A massless particle in a harmonic trap with a soft Coulomb centre in one dimension: local-energy bounds for a nonlocal operator

In the continuum in one dimension (ħ = c = 1), H = |p| + V(r), where |p| = √(−∇²), r = |x| and V = r²/2 − 20/√(1 + r²). Bound the lowest level E for even parity and odd parity. Gaps are relative to the kinetic energy.

Bounds are rounded outwards (lower ones down, upper ones up). Gaps come from the printed numbers.

Dividing out x turns the odd sector into the radial problem in D = 3 dimensions, and the even one has D = 1. The kernel of |p| is negative off the diagonal, so Barta's inequality survives: E ≥ inf L, with L = V + (|p|ψ)/ψ, for any positive ψ. Take ψ = z^h Q(z), with z = a²/(a² + r²), h = (D + 1)/2 and a polynomial Q. Since z^h is the Poisson kernel, |p| acts on it by a derivative in a, and further derivatives give |p|z^(h+j) = z^h Tⱼ(z)/a, with T₀ = 2hz − 1 and Tⱼ₊₁ = Tⱼ + [Tⱼ/2 − (1 − z)(hTⱼ + zTⱼ′)]/(h + j). For each number of terms, a is chosen anew and linear programs choose Q, which is rounded to integers, and interval arithmetic proves each infimum. The tables show L at a few radii, the Ritz upper bound from the same functions, and the gap between the two bounds.

For even parity, D = 1, and the recursion starts with T₀ = −1 + 2z, T₁ = −1/2 − 2z + 4z², T₂ = −3/8 − 3z/4 − 3z² + 6z³ and T₃ = −5/16 − z/2 − z² − 4z³ + 8z⁴.
- a = 0.5 and Q = 1 give L = V + (−2 + 4z) ≥ −18.18, tightest at r ≈ 0.27. This ψ has ⟨|p|⟩ = 1 and ⟨V⟩ ≈ −18.627.
- a = 0.4 and Q = 16 − 5z give L = V + (−135 + 420z − 200z²)/(4Q) ≥ −18.1, tightest at r ≈ 0.30.
- a = 0.6 and Q = 1 + 60z − 24z² give L = V + (−110 − 500z + 1560z² − 720z³)/(3Q) ≥ −17.929, tightest at r ≈ 0 and 0.35.
- a = 1 and Q = 2 + 32z − 34z² + 177z³ give L = V + (−969 − 1968z + 848z² − 14592z³ + 22656z⁴)/(16Q) ≥ −17.8916, tightest at r ≈ 0.26.
terms | L(0.04) | L(0.12) | L(0.2) | L(0.5) | L(1.2) | lower | upper | gap | lower bound's time
1 | −18.01 | −18.07 | −18.14 | −17.76 | −13.49 | −18.18 | −17.627 | 42% | 9 ms
2 | −18.06 | −18.05 | −18.07 | −17.79 | −13.62 | −18.1 | −17.784 | 24% | 0.2 s
3 | −17.927 | −17.919 | −17.916 | −17.879 | −16.330 | −17.929 | −17.8890 | 3.0% | 0.2 s
4 | −17.8903 | −17.8908 | −17.8914 | −17.8879 | −17.8693 | −17.8916 | −17.89007 | 0.12% | 0.2 s
With up to eight terms Ritz reaches −17.89007, which leaves a gap of 0.12% of the kinetic energy, itself about 1.33.

For odd parity, D = 3, and the recursion starts with T₀ = −1 + 4z, T₁ = −1/4 − 2z + 6z², T₂ = −1/8 − z/2 − 3z² + 8z³ and T₃ = −5/64 − z/4 − 3z²/4 − 4z³ + 10z⁴.
- a = 0.6 and Q = 1 give L = V + (−5 + 20z)/3 ≥ −15.55, tightest at r ≈ 0.42. This ψ has ⟨|p|⟩ = 5/2 and ⟨V⟩ ≈ −17.519.
- a = 0.8 and Q = 1 + 3185z give L = V + (−15945 − 127320z + 382200z²)/(16Q) ≥ −15.4, tightest at r ≈ 0.33.
- a = 1 and Q = 7 − 27z + 40z² give L = V + (−21 + 248z − 1128z² + 1280z³)/(4Q) ≥ −15.263, tightest at r ≈ 0 and 0.73.
- a = 1 and Q = 14 − 60z + 119z² + 87z³ give L = V + (−1323 + 6064z − 50064z² + 38656z³ + 55680z⁴)/(64Q) ≥ −15.2288, tightest at r ≈ 0.38.
- a = 1 and Q = 1 + 440z − 1134z² + 4990z³ − 697z⁴ − 252z⁵ give L ≥ −15.22095, tightest at r ≈ 0 and 0.47.
terms | L(0.08) | L(0.25) | L(0.5) | L(1) | L(2.5) | lower | upper | gap | lower bound's time
1 | −15.05 | −15.36 | −15.50 | −13.54 | −5.61 | −15.55 | −15.019 | 18% | 7 ms
2 | −15.32 | −15.38 | −15.30 | −14.02 | −9.46 | −15.4 | −15.211 | 6.4% | 0.1 s
3 | −15.262 | −15.254 | −15.244 | −14.999 | −4.61 | −15.263 | −15.2164 | 1.6% | 0.2 s
4 | −15.2152 | −15.2247 | −15.2252 | −15.2253 | −6.808 | −15.2288 | −15.22035 | 0.28% | 0.2 s
6 | −15.22086 | −15.22059 | −15.22090 | −15.22075 | −13.966 | −15.22095 | −15.220419 | 0.018% | 0.3 s
With up to eight terms Ritz reaches −15.220419, which leaves a gap of 0.018% of the kinetic energy, itself about 2.97.

The step from even parity to odd parity is between 2.6691 and 2.6712.